Squares of differential operators for a position-dependent mass

(a) On the line, with p = −i d/dx, let H = (1/2)px²p + p² + 2x⁴ − 2x². Enclose E₀, the infimum of ⟨H⟩.
(b) As in (a), with H = px²p + p² + 2x⁴ − 2x².
(c) As in (a), with H = 4px²p + p² + 2x⁴ − 2x².

Bounds are rounded outwards (lower ones down, upper ones up). Gaps and percentages come from the rounded numbers as printed.

(a) H is real, so take ψ real. Products are reduced by parts: ∫fψψ′ = −½∫f′ψ².

The squares
  2‖x²ψ − (5/8)ψ‖² = ⟨2x⁴ − (5/2)x² + 25/32⟩
  (1/2)‖xψ′‖² = ⟨(1/2)px²p⟩
  ‖ψ′ + (11/16)xψ‖² = ⟨p² + (121/256)x² − 11/16⟩
  (7/256)‖xψ‖² = ⟨(7/256)x²⟩
add up to ⟨H + 3/32⟩, so E₀ ≥ −3/32 > −0.094.

Mixing xψ′ into the squares does better:
  2‖x²ψ + (1/2)xψ′ − (5/32)ψ‖² = ⟨(1/2)px²p + 2x⁴ − (29/8)x² + 105/512⟩
  ‖ψ′ + (5/4)xψ‖² = ⟨p² + (25/16)x² − 5/4⟩
  (1/16)‖xψ‖² = ⟨(1/16)x²⟩
These add up to ⟨H − 535/512⟩, so E₀ ≥ 535/512 > 1.044.

The state e^(−3x²/4) has ⟨px²p⟩ = 3/4, ⟨p²⟩ = 3/4, ⟨x⁴⟩ = 1/3 and ⟨x²⟩ = 1/3, so E₀ ≤ 3/8 + 3/4 + 2/3 − 2/3 = 9/8 = 1.125.

So 1.044 ≤ E₀ ≤ 1.125, a gap of 6.0% of the height above the least value of H's Weyl symbol (1.36). Numerically (uncertified) E₀ ≈ 1.1112. On the same scale the lower bounds −0.094 and 1.044 miss it by 89% and 4.9%, and the upper by 1.0%.

(b) The squares
  2‖x²ψ − (5/8)ψ‖² = ⟨2x⁴ − (5/2)x² + 25/32⟩
  ‖xψ′‖² = ⟨px²p⟩
  ‖ψ′ + (2/3)xψ‖² = ⟨p² + (4/9)x² − 2/3⟩
  (1/18)‖xψ‖² = ⟨(1/18)x²⟩
add up to ⟨H + 11/96⟩, so E₀ ≥ −11/96 > −0.115.

Mixing xψ′ into the squares does better:
  2‖x²ψ + (11/16)xψ′ + (1/80)ψ‖² = ⟨(121/128)px²p + 2x⁴ − (163/40)x² − 27/1600⟩
  (7/128)‖xψ′ + (1/35)ψ‖² = ⟨(7/128)px²p − 17/11200⟩
  ‖ψ′ + (23/16)xψ‖² = ⟨p² + (529/256)x² − 23/16⟩
  (11/1280)‖xψ‖² = ⟨(11/1280)x²⟩
These add up to ⟨H − 8153/5600⟩, so E₀ ≥ 8153/5600 > 1.455.

The state e^(−3x²/4) has ⟨px²p⟩ = 3/4, ⟨p²⟩ = 3/4, ⟨x⁴⟩ = 1/3 and ⟨x²⟩ = 1/3, so E₀ ≤ 3/4 + 3/4 + 2/3 − 2/3 = 3/2 = 1.5.

So 1.455 ≤ E₀ ≤ 1.500, a gap of 3.0% of the height above the least value of H's Weyl symbol (1.50). Numerically (uncertified) E₀ ≈ 1.4986. On the same scale the lower bounds −0.115 and 1.455 miss it by 108% and 2.9%, and the upper by 0.093%.

(c) The squares
  2‖x²ψ − (3/4)ψ‖² = ⟨2x⁴ − 3x² + 9/8⟩
  4‖xψ′‖² = ⟨4px²p⟩
  ‖ψ′ + xψ‖² = ⟨p² + x² − 1⟩
add up to ⟨H + 1/8⟩, so E₀ ≥ −1/8 > −0.13.

Mixing xψ′ into the squares does better:
  2‖x²ψ + (7/5)xψ′ + (9/20)ψ‖² = ⟨(98/25)px²p + 2x⁴ − (33/5)x² − 171/200⟩
  (2/25)‖xψ′ + (1/2)ψ‖² = ⟨(2/25)px²p − 1/50⟩
  ‖ψ′ + (21/10)xψ‖² = ⟨p² + (441/100)x² − 21/10⟩
  (19/100)‖xψ‖² = ⟨(19/100)x²⟩
These add up to ⟨H − 119/40⟩, so E₀ ≥ 119/40 > 2.97.

The state e^(−x²) has ⟨px²p⟩ = 3/4, ⟨p²⟩ = 1, ⟨x⁴⟩ = 3/16 and ⟨x²⟩ = 1/4, so E₀ ≤ 3 + 1 + 3/8 − 1/2 = 31/8 < 3.88.

So 2.97 ≤ E₀ ≤ 3.88, a gap of 46% of the height above the least value of H's Weyl symbol (1.97). Numerically (uncertified) E₀ ≈ 3.468. On the same scale the lower bounds −0.13 and 2.97 miss it by 183% and 25%, and the upper by 21%.